A two-dimensional donor with Rashba coupling, in an in-plane Zeeman field

In effective atomic units, H = ½p² + 3(σ_xp_y − σ_yp_x) − 2σ_x − 1/r, with Pauli matrices σ. Enclose E, the lowest level with even parity under x → −x combined with σ_x, in the 2D continuum.

Bounds are rounded outwards (lower ones down, upper ones up). Gaps and percentages come from the printed numbers.

Without the attraction, H₀ has the lowest band ½p² − √((3p_y − 2)² + (3p_x)²). At its minimum the spin lies along the field, and the energy is E₀ = −3²/2 − 2 = −6.5. Below, a label (m, spin) stands for its normalized projection on the mirror sector, so that m = 0 with ↑ has the spinor (|↑⟩ + |↓⟩)/√2.

Absorbing the coupling into a matrix gauge field costs at most (9 + 9)/2, so the diamagnetic inequality gives E ≥ −2 − 9 − 2 = −13. Giving 0.195p² to the attraction puts its lowest level in this sector, n = 1/2, at −2/0.39. Then the band of H₀ − 0.195p² starts at −3²/1.22 − 2 = −572/61. Together, E ≥ −14.506. From above, the trial function e^(−λr) with n, m, spin = 1/2, 0, ↑ has ⟨H⟩ = 0.5λ² − 2λ − 2, and λ = 2 gives E ≤ −4.

To prove E ≥ ε, show that H − ε has no negative eigenvalue. For a share t of the kinetic energy, write H − ε = [t(p² + λ²)/2 − 1/r] + W. The bracket is diagonal in the Sturmians, which are Coulomb functions with the common exponent λ and ⟨1/r⟩ = 1. Its entries are tλn − 1, with n = radial nodes + |m| + ½, so only the first few are negative. If W ≥ 0, then W ≥ WP(PWP)⁻¹PW for any projector P (Aronszajn), and with P on a few Sturmians that leaves a finite matrix. For one function φ, with w = ⟨s, Wφ⟩ on each Sturmian s, the determinant changes sign, so that one negative eigenvalue is lifted, if ⟨φ, Wφ⟩ + Σw²/(tλn − 1) < 0. Sturmians left out of a table have w = 0.

Take t = 0.29, λ = 4.5 and ε = −11.3. Then the band of H₀ − 0.145p² starts at −3²/1.42 − 2 = −592/71. That is at least ε + tλ²/2 = −8.36375, so W ≥ 0. For the single Sturmian φ with n, m, spin = 1/2, 0, ↑,
  Wφ = [1.5975/r + 1.175 + 3(σ_xp_y − σ_yp_x) − 2σ_x]φ.
The table has each operator's element between s and φ at λ = 1. By scaling, w is their sum with the weights 1.175/4.5 ≈ 0.26111, 3 and −2/4.5 ≈ −0.44444, plus 1.5975 for s = φ.
s (n, m, spin) | overlap | σ_xp_y − σ_yp_x | σ_x | w | tλn − 1 | w²/(tλn − 1)
1/2, 0, ↑ | 1/2 | 0 | 1/2 | 1.506 | −0.3475 | −6.527
3/2, 0, ↑ | −1/2 | 0 | −1/2 | 0.09167 | 0.9575 | 0.0088
3/2, 1, ↓ | 0 | √2/2 | 0 | 2.121 | 0.9575 | 4.698
The last column and ⟨φ, Wφ⟩ = 1.506 add up to −0.31 < 0. That lifts the bracket's only negative entry, so E ≥ −11.3.

A mixture φ = Σ c·s does better, at t = 0.2, λ = 5 and ε = −10.35. Then the band of H₀ − 0.1p² starts at −3²/1.6 − 2 = −7.625. That covers ε + tλ²/2 = −7.85. With ⟨X⟩ for ⟨s, Xφ⟩ at λ = 5,
  w = ⟨s, Wφ⟩ = 4·n·c − 2.15⟨1⟩ + 3⟨σ_xp_y − σ_yp_x⟩ − 2⟨σ_x⟩.
s (n, m, spin) | c | ⟨1⟩ | ⟨σ_xp_y − σ_yp_x⟩ | ⟨σ_x⟩ | w | tλn − 1 | w²/(tλn − 1)
1/2, 0, ↑ | 15 | 1.6000 | −3.5355 | 1.6000 | 12.754 | −0.5 | −325.33
3/2, 0, ↑ | −1 | −1.8000 | 0 | −1.8000 | 1.4700 | 0.5 | 4.3218
3/2, 1, ↑ | 0 | 0 | 0 | −1.5000 | 3.0000 | 0.5 | 18.000
3/2, 1, ↓ | −5 | −1.50000 | 10.6066 | 0 | 5.0448 | 0.5 | 50.900
5/2, 0, ↑ | 0 | 0.200000 | 3.53553 | 0.200000 | 9.7766 | 1.5 | 63.721
5/2, 1, ↑ | 0 | 0 | 0 | 0.86603 | −1.7321 | 1.5 | 2.0001
5/2, 1, ↓ | 0 | 0.86603 | −1.2247 | 0 | −5.5361 | 1.5 | 20.432
Here Σ cw = 164.6 and the last column sums to −166.0. Their total is negative, so E ≥ −10.35.

Now P takes all Sturmians with n ≤ N. The upper bound is Rayleigh–Ritz's in the same shells, with its own λ, and both are checked in interval arithmetic.
N | functions | λ | t | lower | upper | gap/binding | seconds, given λ
1/2 | 1 | 4.5 | 0.29 | −11.3 | −4.0 | 2.3 | 0.009
3/2 | 4 | 4.5 | 0.23 | −10.18 | −8.90 | 0.40 | 0.009
5/2 | 9 | 4 | 0.237 | −9.81 | −9.47 | 0.11 | 0.01
9/2 | 25 | 4 | 0.229 | −9.6693 | −9.6512 | 0.0057 | 0.01
13/2 | 49 | 4 | 0.228 | −9.66162 | −9.66067 | 3.0e-4 | 0.02
19/2 | 100 | 4 | 0.228 | −9.6612089 | −9.6611978 | 3.5e-6 | 0.03
27/2 | 196 | 4 | 0.22 | −9.661204235 | −9.661204204 | 9.8e-9 | 0.04
The binding energy obeys 3.161204204 ≤ E₀ − E ≤ 3.161204235, and relative gaps use its lower end. The earlier lower bounds fall short of the best upper one by 106% (diamagnetic inequality), 153% (shared kinetic energy), 52% (one-function projection) and 22% (mixture).

Perturbation theory from −2 adds −2 at first order, and −9 (|m| = 1) at second order. Its total, −13.00, is below the best lower bound by 106% of the binding energy.

Keeping only the lowest angular momenta, at N = 13/2 and the same λ, with t searched afresh:
max abs(m) | its weight in ψ at N = 27/2 (uncertified) | lower | upper
0 | 0.6044 | −11.2 | −3.9
1 | 0.3764 | −9.759 | −9.54
2 | 0.0184 | −9.6645 | −9.6562
3 | 7.0e-4 | −9.66167 | −9.66051
4 | 2.4e-5 | −9.66162 | −9.66066

The best Ritz function's moments (uncertified), with the first trial's in brackets, are ⟨1/r⟩ ≈ 5.44 (4.00), ⟨r⟩ ≈ 0.345 (0.500), ⟨σ_xp_y − σ_yp_x⟩ ≈ −3.53 (0) and ⟨σ_x⟩ ≈ 0.824 (1.00).

Varying the Zeeman field:
Zeeman field | E₀ | binding at least | at most
0 | −4.5 | 3.6871 | 3.6872
1 | −5.5 | 3.3715 | 3.3716
2 | −6.5 | 3.1612 | 3.1613
4 | −8.5 | 2.8954 | 2.8955
8 | −12.5 | 2.6214 | 2.6216

The sector's lowest level of H + gσ_x is concave in g, and its slope is the mean ⟨σ_x⟩. So the chords between lower bounds at ±g and E ≤ −9.661204204 enclose that mean.
g | lower at g | lower at −g | mean ≥ | ≤
0.6 | −9.178168660 | −10.165125111 | 0.805 | 0.840
0.06 | −9.611854147 | −9.710760979 | 0.8225 | 0.8260
0.006 | −9.656259822 | −9.666150714 | 0.82406 | 0.82442